# A lower bound on the energy of every unrestricted Hartree–Fock determinant with a given spin projection: one Se–O σ bond and one lone pair of the molecule O[Se]O with its O1–Se and Se–O3 bonds stretched to 2.00 Å

The molecule H₂O₂Se (SMILES O[Se]O, with its heavy atoms numbered from the left), with its O1–Se and Se–O3 bonds stretched from 1.79 to 2.00 Å. We keep 4 electrons in 3 localized RHF/def2-SVP orbitals, and freeze the other 48. Filled in the mean field: 1 = s(Se), 2 = σ(O1–Se). Empty: 3 = σ*(O1–Se).

H = Σ h_pq E_pq + ½ Σ (pq|rs) (E_pq E_rs − δ_qr E_ps), where E_pq = a†_p↑ a_q↑ + a†_p↓ a_q↓. It is defined by these rounded integrals, in millihartree, with h_pq = h_qp and (pq|rs) = (qp|rs) = (rs|pq). Any others are zero.
h11 = −1931, h22 = −1934, h33 = −1400, h12 = −160, h13 = 109, h23 = −1
(11|11) = 517, (11|22) = 316, (11|33) = 373, (22|22) = 635, (22|33) = 487, (33|33) = 441
(12|12) = 21, (13|13) = 58, (23|23) = 146
(11|12) = −7, (11|13) = 19, (11|23) = −80, (22|12) = 34, (22|13) = −68, (22|23) = 129, (33|12) = 16, (33|13) = −31, (33|23) = 47
(12|13) = −33, (12|23) = −8, (13|23) = −11

Proved bounds are rounded outwards, and the gaps between them come from the printed numbers. Means, estimates and other approximate numbers below are rounded one at a time, so a list of them can miss its exact total in the last digit, and one that shows as zero may just be small.

Let E be the lowest energy of any single determinant with two up and two down electrons, whose orbitals are real combinations of these and may differ between the spins. A self-consistent field calculation finds only a stationary point. The aim is to prove how far below it the global minimum can be.

## The energy as a quadratic polynomial

A determinant is described by a density matrix γ for each spin, which is symmetric, has γ² = γ, and has the number of electrons as its trace. The mean-field determinant |220⟩ has the energy −5356. If δ↑ and δ↓ are the changes in γ from it, and δ is their sum, the energy changes by exactly
Σ_σ tr F_σ δ_σ + ½ Σ (pq|rs) δ_pq δ_rs − ½ Σ_σ Σ (pr|qs) δ_σpq δ_σrs.
Its Fock matrix F_σpq = h_pq + Σ (pq|rs)(γ↑ + γ↓)_rs − Σ (pr|qs) γ_σrs is
for both spins: F11 = −803, F22 = −688, F33 = 116, F12 = −133, F23 = 1
The exchange term makes this polynomial non-convex. But we may add Σ_σ tr Λ_σ (γ_σ² − γ_σ) for any symmetric matrices Λ, as that is zero for every determinant. It adds tr Λ δ² to the quadratic part. If that makes it positive definite, completing the square gives a lower bound. We settle for the first such bound that comes within 2 millihartree of our upper bound, if one does.

## The natural multipliers

To cancel the linear terms among the filled orbitals and among the empty ones, take Λ = γ (μ − F) γ + (1 − γ)(F − μ)(1 − γ), where μ is free because the trace of δ_σ is zero. That leaves only the elements of F between filled and empty orbitals, which vanish at a stationary point. Choose μ to make the quadratic part as positive as possible:
for both spins, μ = 231: Λ11 = 1034, Λ22 = 919, Λ33 = −115, Λ12 = 133

Two kinds of change are most likely to make the quadratic part negative, because they move the two spins oppositely and so cost no Coulomb energy. Let Δ = F_aa − F_ii, averaged over the spins that move. Rotating a filled orbital i towards an empty one a, with δ↑_ia = −δ↓_ia = x, gives 2x² (Δ − (ii|aa) − (ia|ia)). Moving occupation, with δ↑_aa = −δ↑_ii = −δ↓_aa = δ↓_ii = x, gives 2x² (Δ − ½ (ii|ii) − ½ (aa|aa) + (ia|ia)).

| i → a | Δ | bracket for rotating | bracket for moving occupation |
| --- | --- | --- | --- |
| 1 → 3 | 919 | 488 | 498 |
| 2 → 3 | 804 | 171 | 412 |

An exact Cholesky factorization shows that the quadratic part is positive definite on traceless δ↑ and δ↓. Its lowest eigenvalue, for tr δ↑² + tr δ↓² = 1, is about 52. Completing the square on the linear terms that remain puts the polynomial's minimum at most 0.1 below −5356, so E ≥ −5356.1.

Going downhill numerically from 40 random starts gets only about 0.0027 below the mean field, so we keep the mean-field determinant.

## What correlation adds

Let E′ be the lowest energy of any state of 4 electrons.

H is small enough to diagonalize numerically, so we use the ground state and its energy to choose a short trial state, allowing up to six configurations and 20 determinants in all. For an upper bound, mix these configurations, where |↑↓2⟩ means a†_1↑ a†_2↓ a†_3↑ a†_3↓ acting on the vacuum, and so on:
φ1 = |220⟩
φ2 = |202⟩
φ3 = |022⟩
φ4 = |↑↓2⟩ − |↓↑2⟩
The determinant |220⟩ has the energy −2·1931 − 2·1934 + 517 + 635 + 4·316 − 2·21 = −5356. By the Slater–Condon rules, the lower triangle of ⟨φi|H + 5356|φj⟩ is
φ1: 0
φ2: 146, 1028
φ3: 58, 21, 1420
φ4: 22, −248, −166, 1970
Take ψ′ = 50 φ1 − 7 φ2 − 2 φ3 − 2 φ4. Then ⟨ψ′|H + 5356|ψ′⟩ = −61952 and ⟨ψ′|ψ′⟩ = 2561, so E′ ≤ −5356 − 61952/2561 ≤ −5380.1.

So no such determinant comes within 24 of the true energy.

## Result

So −5356.1 ≤ E ≤ −5356.0 is proved for this Hamiltonian. No such determinant is more than 0.1 below the mean-field one.

# The same method for one Se–O σ bond and one lone pair of the molecule O[Se]O with its O1–Se and Se–O3 bonds stretched to 2.70 Å

The molecule H₂O₂Se (SMILES O[Se]O, with its heavy atoms numbered from the left), with its O1–Se and Se–O3 bonds stretched from 1.79 to 2.70 Å. We keep 4 electrons in 3 localized RHF/def2-SVP orbitals, and freeze the other 48. Filled in the mean field: 1 = s(Se), 2 = σ(O1–Se). Empty: 3 = σ*(O1–Se).

H = Σ h_pq E_pq + ½ Σ (pq|rs) (E_pq E_rs − δ_qr E_ps), where E_pq = a†_p↑ a_q↑ + a†_p↓ a_q↓. It is defined by these rounded integrals, in millihartree, with h_pq = h_qp and (pq|rs) = (qp|rs) = (rs|pq). Any others are zero.
h11 = −1914, h22 = −1428, h33 = −1328, h12 = −83, h13 = 65, h23 = 77
(11|11) = 499, (11|22) = 290, (11|33) = 339, (22|22) = 453, (22|33) = 415, (33|33) = 410
(12|12) = 33, (13|13) = 56, (23|23) = 178
(11|12) = −9, (11|13) = 11, (11|23) = −113, (22|12) = 26, (22|13) = −38, (22|23) = 106, (33|12) = 13, (33|13) = −22, (33|23) = 61
(12|13) = −42, (12|23) = −1, (13|23) = −10

Let E be the lowest energy of any single determinant with two up and two down electrons, whose orbitals are real combinations of these and may differ between the spins.

## The energy as a quadratic polynomial

The mean-field determinant |220⟩ has the energy −4638.
Its Fock matrix F_σpq = h_pq + Σ (pq|rs)(γ↑ + γ↓)_rs − Σ (pr|qs) γ_σrs is
for both spins: F11 = −868, F22 = −428, F33 = −54, F12 = −66, F13 = 1, F23 = −1

## The natural multipliers

Choose μ to make the quadratic part as positive as possible:
for both spins, μ = 231: Λ11 = 1099, Λ22 = 659, Λ33 = −285, Λ12 = 66

| i → a | Δ | bracket for rotating | bracket for moving occupation |
| --- | --- | --- | --- |
| 1 → 3 | 814 | 419 | 415.5 |
| 2 → 3 | 374 | −219 | 120.5 |

Here the quadratic part isn't positive. Its lowest eigenvalue, for tr δ↑² + tr δ↓² = 1, is about −121. For example, with the nonzero elements
δ↑23 = 1, δ↓23 = −1
it is −438. Either there is a lower determinant, or these multipliers are too weak to show that there isn't.

## A lower determinant

Going downhill numerically from 40 random starts, and keeping the lowest result, leads to these orbitals, as unnormalized combinations of orbitals 1 to 3:
for spin up: (1, 0, −0.1) and (0, 1, 0.62)
for spin down: (1, 0, 0.05) and (0, 1, −0.72)
Its occupations are about (1.99, 1.38, 0.63), and its mean of S² is about 0.86. Evaluating its energy exactly gives E ≤ −4707.7, which is about 69.7 below the mean field.

Its Fock matrix, which the working uses unrounded, has these elements, apart from any that round to zero:
for spin up: F11 = −798, F22 = −472, F33 = −179, F12 = −64, F13 = 41, F23 = −287
for spin down: F11 = −882, F22 = −257, F33 = −76, F12 = −75, F23 = 260

With the same rule for Λ about this determinant, the best choice is μ = −151 for spin up and μ = −279 for spin down.

The quadratic part's lowest eigenvalue is then about −2.2, which isn't enough.

## Using the limits on the occupations

So far nothing says directly that each occupation lies between 0 and 1. The term (pp|pp) δ↑_pp δ↓_pp can then be negative even for a filled or an empty orbital, by taking one spin's occupation outside that range. But γ↑_pp γ↓_pp and (1 − γ↑_pp)(1 − γ↓_pp) are nonnegative, so we may subtract multiples of them, which cancels part of that term. Tuning for the most positive quadratic part, with a penalty on large multiples, finds no product of occupations worth subtracting here.

## Tuning all the multipliers

Large enough multipliers always make the quadratic part positive, but they leave a linear term, and completing the square then costs something. Tuning all the multipliers numerically for the best bound, with a safety margin so that the quadratic part stays positive when they are rounded, gives
for spin up: Λ11 = 649, Λ22 = 367, Λ33 = 209, Λ12 = 54, Λ13 = −18, Λ23 = 108
for spin down: Λ11 = 604, Λ22 = 287, Λ33 = 354, Λ12 = 59, Λ13 = −18, Λ23 = 146
with no products of occupations subtracted.

An exact Cholesky factorization shows that the quadratic part is positive definite on traceless δ↑ and δ↓. Its lowest eigenvalue, for tr δ↑² + tr δ↓² = 1, is about 1.3. Completing the square on the linear terms that remain puts the polynomial's minimum at most 5.7 below −4707.7, so E ≥ −4713.4.

That leaves room for a lower determinant, so we try 260 more random starts, but they do no better than the first 40.

## What correlation adds

Let E′ be the lowest energy of any state of 4 electrons.

H is small enough to diagonalize numerically, so we use the ground state and its energy to choose a short trial state, allowing up to six configurations and 20 determinants in all. For an upper bound, mix these configurations, where |↑↓2⟩ means a†_1↑ a†_2↓ a†_3↑ a†_3↓ acting on the vacuum, and so on:
φ1 = |220⟩
φ2 = |202⟩
φ3 = |↑↓2⟩ − |↓↑2⟩
φ4 = |2↑↓⟩ − |2↓↑⟩
The determinant |220⟩ has the energy −2·1914 − 2·1428 + 499 + 453 + 4·290 − 2·33 = −4638. By the Slater–Condon rules, the lower triangle of ⟨φi|H + 4638|φj⟩ is
φ1: 0
φ2: 178, 307
φ3: 20, −112, 1294
φ4: −2, −92, −36, 630
Take ψ′ = 20 φ1 − 10 φ2 − φ3 − φ4. Then ⟨ψ′|H + 4638|ψ′⟩ = −43448 and ⟨ψ′|ψ′⟩ = 504, so E′ ≤ −4638 − 43448/504 ≤ −4724.2.

So no such determinant comes within 10.8 of the true energy.

## Result

So −4713.4 ≤ E ≤ −4707.7 is proved for this Hamiltonian. No such determinant is more than 5.7 below the one that was found.

# The same method for one Se–O σ bond and one lone pair of the molecule O[Se]O with its O1–Se and Se–O3 bonds stretched to 3.75 Å

The molecule H₂O₂Se (SMILES O[Se]O, with its heavy atoms numbered from the left), with its O1–Se and Se–O3 bonds stretched from 1.79 to 3.75 Å. We keep 4 electrons in 3 localized RHF/def2-SVP orbitals, and freeze the other 48. Filled in the mean field: 1 = s(Se), 2 = σ(O1–Se). Empty: 3 = σ*(O1–Se).

H = Σ h_pq E_pq + ½ Σ (pq|rs) (E_pq E_rs − δ_qr E_ps), where E_pq = a†_p↑ a_q↑ + a†_p↓ a_q↓. It is defined by these rounded integrals, in millihartree, with h_pq = h_qp and (pq|rs) = (qp|rs) = (rs|pq). Any others are zero.
h11 = −1864, h22 = −1203, h33 = −1221, h12 = −30, h13 = 31, h23 = 140
(11|11) = 489, (11|22) = 269, (11|33) = 302, (22|22) = 375, (22|33) = 372, (33|33) = 377
(12|12) = 40, (13|13) = 52, (23|23) = 215
(11|12) = −5, (11|13) = 4, (11|23) = −142, (22|12) = 12, (22|13) = −16, (22|23) = 98, (33|12) = 8, (33|13) = −11, (33|23) = 72
(12|13) = −45, (12|23) = 3, (13|23) = −6

Let E be the lowest energy of any single determinant with two up and two down electrons, whose orbitals are real combinations of these and may differ between the spins.

## The energy as a quadratic polynomial

The mean-field determinant |220⟩ has the energy −4274.
Its Fock matrix F_σpq = h_pq + Σ (pq|rs)(γ↑ + γ↓)_rs − Σ (pr|qs) γ_σrs is
for both spins: F11 = −877, F22 = −330, F33 = −140, F12 = −23, F23 = −1

## The natural multipliers

Choose μ to make the quadratic part as positive as possible:
for both spins, μ = 161: Λ11 = 1038, Λ22 = 491, Λ33 = −301, Λ12 = 23

| i → a | Δ | bracket for rotating | bracket for moving occupation |
| --- | --- | --- | --- |
| 1 → 3 | 737 | 383 | 356 |
| 2 → 3 | 190 | −397 | 29 |

Here the quadratic part isn't positive. Its lowest eigenvalue, for tr δ↑² + tr δ↓² = 1, is about −208. For example, with the nonzero elements
δ↑23 = 1, δ↓23 = −1
it is −794. Either there is a lower determinant, or these multipliers are too weak to show that there isn't.

## A lower determinant

Going downhill numerically from 40 random starts, and keeping the lowest result, leads to these orbitals, as unnormalized combinations of orbitals 1 to 3:
for spin up: (1, 0, −0.05) and (0, 1, 0.87)
for spin down: (1, 0, 0.01) and (0, 1, −0.97)
Its occupations are about (2.00, 1.09, 0.92), and its mean of S² is about 0.99. Evaluating its energy exactly gives E ≤ −4456.8, which is about 182.8 below the mean field.

Its Fock matrix, which the working uses unrounded, has these elements, apart from any that round to zero:
for spin up: F11 = −806, F22 = −361, F33 = −277, F12 = −21, F13 = 19, F23 = −305
for spin down: F11 = −897, F22 = −157, F33 = −141, F12 = −21, F13 = 6, F23 = 280

With the same rule for Λ about this determinant, the best choice is μ = −171 for spin up and μ = −265 for spin down.

The quadratic part's lowest eigenvalue is then about −0.58, which isn't enough.

## Using the limits on the occupations

Tuning for the most positive quadratic part, with a penalty on large multiples, finds no product of occupations worth subtracting here.

## Tuning all the multipliers

Tuning all the multipliers numerically for the best bound, with a safety margin so that the quadratic part stays positive when they are rounded, gives
for spin up: Λ11 = 608, Λ22 = 329, Λ33 = 242, Λ12 = 15, Λ13 = −11, Λ23 = 145
for spin down: Λ11 = 632, Λ22 = 336, Λ33 = 283, Λ12 = 15, Λ13 = −12, Λ23 = 137
with no products of occupations subtracted.

An exact Cholesky factorization shows that the quadratic part is positive definite on traceless δ↑ and δ↓. Its lowest eigenvalue, for tr δ↑² + tr δ↓² = 1, is about 2.1. Completing the square on the linear terms that remain puts the polynomial's minimum at most 4.5 below −4456.8, so E ≥ −4461.3.

That leaves room for a lower determinant, so we try 260 more random starts, but they do no better than the first 40.

## Result

So −4461.3 ≤ E ≤ −4456.8 is proved for this Hamiltonian. No such determinant is more than 4.5 below the one that was found.

# The same method for one N–O σ bond and one lone pair of formaldoxime with its N–O bond stretched to 2.10 Å

Formaldoxime (CH₃NO, SMILES C=NO), with its N–O bond stretched from 1.39 to 2.10 Å. We keep 4 electrons in 3 localized RHF/cc-pVDZ orbitals, and freeze the other 20. Filled in the mean field: 1 = sp(O), 2 = σ(N–O). Empty: 3 = σ*(N–O).

H = Σ h_pq E_pq + ½ Σ (pq|rs) (E_pq E_rs − δ_qr E_ps), where E_pq = a†_p↑ a_q↑ + a†_p↓ a_q↓. It is defined by these rounded integrals, in units of 10 millihartree, with h_pq = h_qp and (pq|rs) = (qp|rs) = (rs|pq). Any others are zero.
h11 = −276, h22 = −196, h33 = −150, h12 = −13, h13 = 4, h23 = 45
(11|11) = 88, (11|22) = 53, (11|33) = 44, (22|22) = 53, (22|33) = 50, (33|33) = 57
(12|12) = 6, (13|13) = 4, (23|23) = 20
(11|12) = −1, (11|13) = 1, (11|23) = −22, (22|12) = 3, (22|13) = −3, (22|23) = −7, (33|12) = 2, (33|13) = −3, (33|23) = 5
(12|13) = −5, (13|23) = −1

Let E be the lowest energy of any single determinant with two up and two down electrons, whose orbitals are real combinations of these and may differ between the spins.

## The energy as a quadratic polynomial

The mean-field determinant |220⟩ has the energy −603.
Its Fock matrix F_σpq = h_pq + Σ (pq|rs)(γ↑ + γ↓)_rs − Σ (pr|qs) γ_σrs is
for both spins: F11 = −88, F22 = −43, F33 = 14, F12 = −11, F13 = −1, F23 = −1

## The natural multipliers

Choose μ to make the quadratic part as positive as possible:
for both spins, μ = −27: Λ11 = 61, Λ22 = 16, Λ33 = 41, Λ12 = 11

| i → a | Δ | bracket for rotating | bracket for moving occupation |
| --- | --- | --- | --- |
| 1 → 3 | 102 | 54 | 33.5 |
| 2 → 3 | 57 | −13 | 22 |

Here the quadratic part isn't positive. Its lowest eigenvalue, for tr δ↑² + tr δ↓² = 1, is about −9.4. For example, with the nonzero elements
δ↑23 = 1, δ↓23 = −1
it is −26. Either there is a lower determinant, or these multipliers are too weak to show that there isn't.

## A lower determinant

Going downhill numerically from 40 random starts, and keeping the lowest result, leads to these orbitals, as unnormalized combinations of orbitals 1 to 3:
for spin up: (1, 0, −0.08) and (0, 1, 0.51)
for spin down: (1, 0, 0.06) and (0, 1, −0.4)
Its occupations are about (1.99, 1.66, 0.35), and its mean of S² is about 0.58. Evaluating its energy exactly gives E ≤ −605.56, which is about 2.56 below the mean field.

Its Fock matrix, which the working uses unrounded, has these elements, apart from any that round to zero:
for spin up: F11 = −89.1, F22 = −32.3, F33 = 5.2, F12 = −12.1, F13 = 2.4, F23 = −24.8
for spin down: F11 = −97.1, F22 = −44.9, F33 = 15.9, F12 = −10.9, F13 = −2.9, F23 = 28.1

With the same rule for Λ about this determinant, the best choice is μ = −11 for spin up and μ = −25 for spin down.

The quadratic part's lowest eigenvalue is then about −1.7, which isn't enough.

## Using the limits on the occupations

Tuning for the most positive quadratic part, with a penalty on large multiples, and then rounding, subtract
47 γ↑33 γ↓33

With the same rule for Λ about this determinant, the best choice is μ = −15 for spin up and μ = −22 for spin down.

The quadratic part's lowest eigenvalue is then about −0.92, which isn't enough.

## Tuning all the multipliers

Tuning all the multipliers numerically for the best bound, with a safety margin so that the quadratic part stays positive when they are rounded, gives
for spin up: Λ11 = 74.6, Λ22 = 35.3, Λ33 = 41.3, Λ12 = 10, Λ13 = 1.8, Λ23 = 4
for spin down: Λ11 = 75, Λ22 = 35.2, Λ33 = 39.4, Λ12 = 9.9, Λ13 = 1, Λ23 = 4.1
with no products of occupations subtracted.

An exact Cholesky factorization shows that the quadratic part is positive definite on traceless δ↑ and δ↓. Its lowest eigenvalue, for tr δ↑² + tr δ↓² = 1, is about 0.14. Completing the square on the linear terms that remain puts the polynomial's minimum at most 1.19 below −605.56, so E ≥ −606.75.

That leaves room for a lower determinant, so we try 260 more random starts, but they do no better than the first 40.

## What correlation adds

Let E′ be the lowest energy of any state of 4 electrons.

H is small enough to diagonalize numerically, so we use the ground state and its energy to choose a short trial state, allowing up to six configurations and 20 determinants in all. For an upper bound, mix these configurations, where |2↑↓⟩ means a†_1↑ a†_1↓ a†_2↑ a†_3↓ acting on the vacuum, and so on:
φ1 = |220⟩
φ2 = |202⟩
φ3 = |2↑↓⟩ − |2↓↑⟩
φ4 = |↑↓2⟩ − |↓↑2⟩
The determinant |220⟩ has the energy −2·276 − 2·196 + 88 + 53 + 4·53 − 2·6 = −603. By the Slater–Condon rules, the lower triangle of ⟨φi|H + 603|φj⟩ is
φ1: 0
φ2: 20, 64
φ3: −2, 22, 94
φ4: 2, −18, 2, 222
Take ψ′ = 50 φ1 − 16 φ2 + 4 φ3 − 2 φ4. Then ⟨ψ′|H + 603|ψ′⟩ = −18424 and ⟨ψ′|ψ′⟩ = 2796, so E′ ≤ −603 − 18424/2796 ≤ −609.58.

So no such determinant comes within 2.83 of the true energy.

## Result

So −606.75 ≤ E ≤ −605.56 is proved for this Hamiltonian. No such determinant is more than 1.19 below the one that was found.

# The same method for one N–O σ bond and one lone pair of formaldoxime with its N–O bond stretched to 2.95 Å

Formaldoxime (CH₃NO, SMILES C=NO), with its N–O bond stretched from 1.39 to 2.95 Å. We keep 4 electrons in 3 localized RHF/cc-pVDZ orbitals, and freeze the other 20. Filled in the mean field: 1 = sp(O), 2 = σ(N–O). Empty: 3 = σ*(N–O).

H = Σ h_pq E_pq + ½ Σ (pq|rs) (E_pq E_rs − δ_qr E_ps), where E_pq = a†_p↑ a_q↑ + a†_p↓ a_q↓. It is defined by these rounded integrals, in units of 10 millihartree, with h_pq = h_qp and (pq|rs) = (qp|rs) = (rs|pq). Any others are zero.
h11 = −271, h22 = −173, h33 = −124, h12 = −4, h13 = 2, h23 = 52
(11|11) = 87, (11|22) = 53, (11|33) = 36, (22|22) = 46, (22|33) = 41, (33|33) = 51
(12|12) = 7, (13|13) = 4, (23|23) = 20
(11|12) = −1, (11|23) = −24, (22|12) = 1, (22|13) = −1, (22|23) = −10, (33|12) = 1, (33|13) = −1, (33|23) = 8
(12|13) = −5

Let E be the lowest energy of any single determinant with two up and two down electrons, whose orbitals are real combinations of these and may differ between the spins.

## The energy as a quadratic polynomial

The mean-field determinant |220⟩ has the energy −557.
Its Fock matrix F_σpq = h_pq + Σ (pq|rs)(γ↑ + γ↓)_rs − Σ (pr|qs) γ_σrs is
for both spins: F11 = −85, F22 = −28, F33 = 6, F12 = −4, F23 = −1

## The natural multipliers

Choose μ to make the quadratic part as positive as possible:
for both spins, μ = −23: Λ11 = 62, Λ22 = 5, Λ33 = 29, Λ12 = 4

| i → a | Δ | bracket for rotating | bracket for moving occupation |
| --- | --- | --- | --- |
| 1 → 3 | 91 | 51 | 26 |
| 2 → 3 | 34 | −27 | 5.5 |

Here the quadratic part isn't positive. Its lowest eigenvalue, for tr δ↑² + tr δ↓² = 1, is about −18. For example, with the nonzero elements
δ↑23 = 1, δ↓23 = −1
it is −54. Either there is a lower determinant, or these multipliers are too weak to show that there isn't.

## A lower determinant

Going downhill numerically from 40 random starts, and keeping the lowest result, leads to these orbitals, as unnormalized combinations of orbitals 1 to 3:
for spin up: (1, 0, −0.06) and (0, 1, 0.95)
for spin down: (1, 0, 0.01) and (0, 1, −0.52)
Its occupations are about (2.00, 1.31, 0.69), and its mean of S² is about 0.89. Evaluating its energy exactly gives E ≤ −566.34, which is about 9.34 below the mean field.

Its Fock matrix, which the working uses unrounded, has these elements, apart from any that round to zero:
for spin up: F11 = −94.5, F22 = −10.9, F33 = −8.4, F12 = −5, F13 = 1.6, F23 = −23.9
for spin down: F11 = −104.6, F22 = −35.8, F33 = 14.4, F12 = −3.5, F13 = −0.1, F23 = 36.1

With the same rule for Λ about this determinant, the best choice is μ = −13 for spin up and μ = −28 for spin down.

The quadratic part's lowest eigenvalue is then about −2.5, which isn't enough.

## Using the limits on the occupations

Tuning for the most positive quadratic part, with a penalty on large multiples, and then rounding, subtract
10(1 − γ↑22)(1 − γ↓22) + 83 γ↑33 γ↓33

With the same rule for Λ about this determinant, the best choice is μ = −19 for spin up and μ = −22 for spin down.

The quadratic part's lowest eigenvalue is then about −0.69, which isn't enough.

## Tuning all the multipliers

Tuning all the multipliers numerically for the best bound, with a safety margin so that the quadratic part stays positive when they are rounded, gives
for spin up: Λ11 = 77, Λ22 = 23.8, Λ33 = 46.8, Λ12 = 3.7, Λ13 = 0.3, Λ23 = 0.4
for spin down: Λ11 = 81, Λ22 = 36.6, Λ33 = 31.7, Λ12 = 3.1, Λ13 = −0.6, Λ23 = 6
with no products of occupations subtracted.

An exact Cholesky factorization shows that the quadratic part is positive definite on traceless δ↑ and δ↓. Its lowest eigenvalue, for tr δ↑² + tr δ↓² = 1, is about 0.15. Completing the square on the linear terms that remain puts the polynomial's minimum at most 2.61 below −566.34, so E ≥ −568.95.

That leaves room for a lower determinant, so we try 260 more random starts, but they do no better than the first 40.

## Result

So −568.95 ≤ E ≤ −566.34 is proved for this Hamiltonian. No such determinant is more than 2.61 below the one that was found.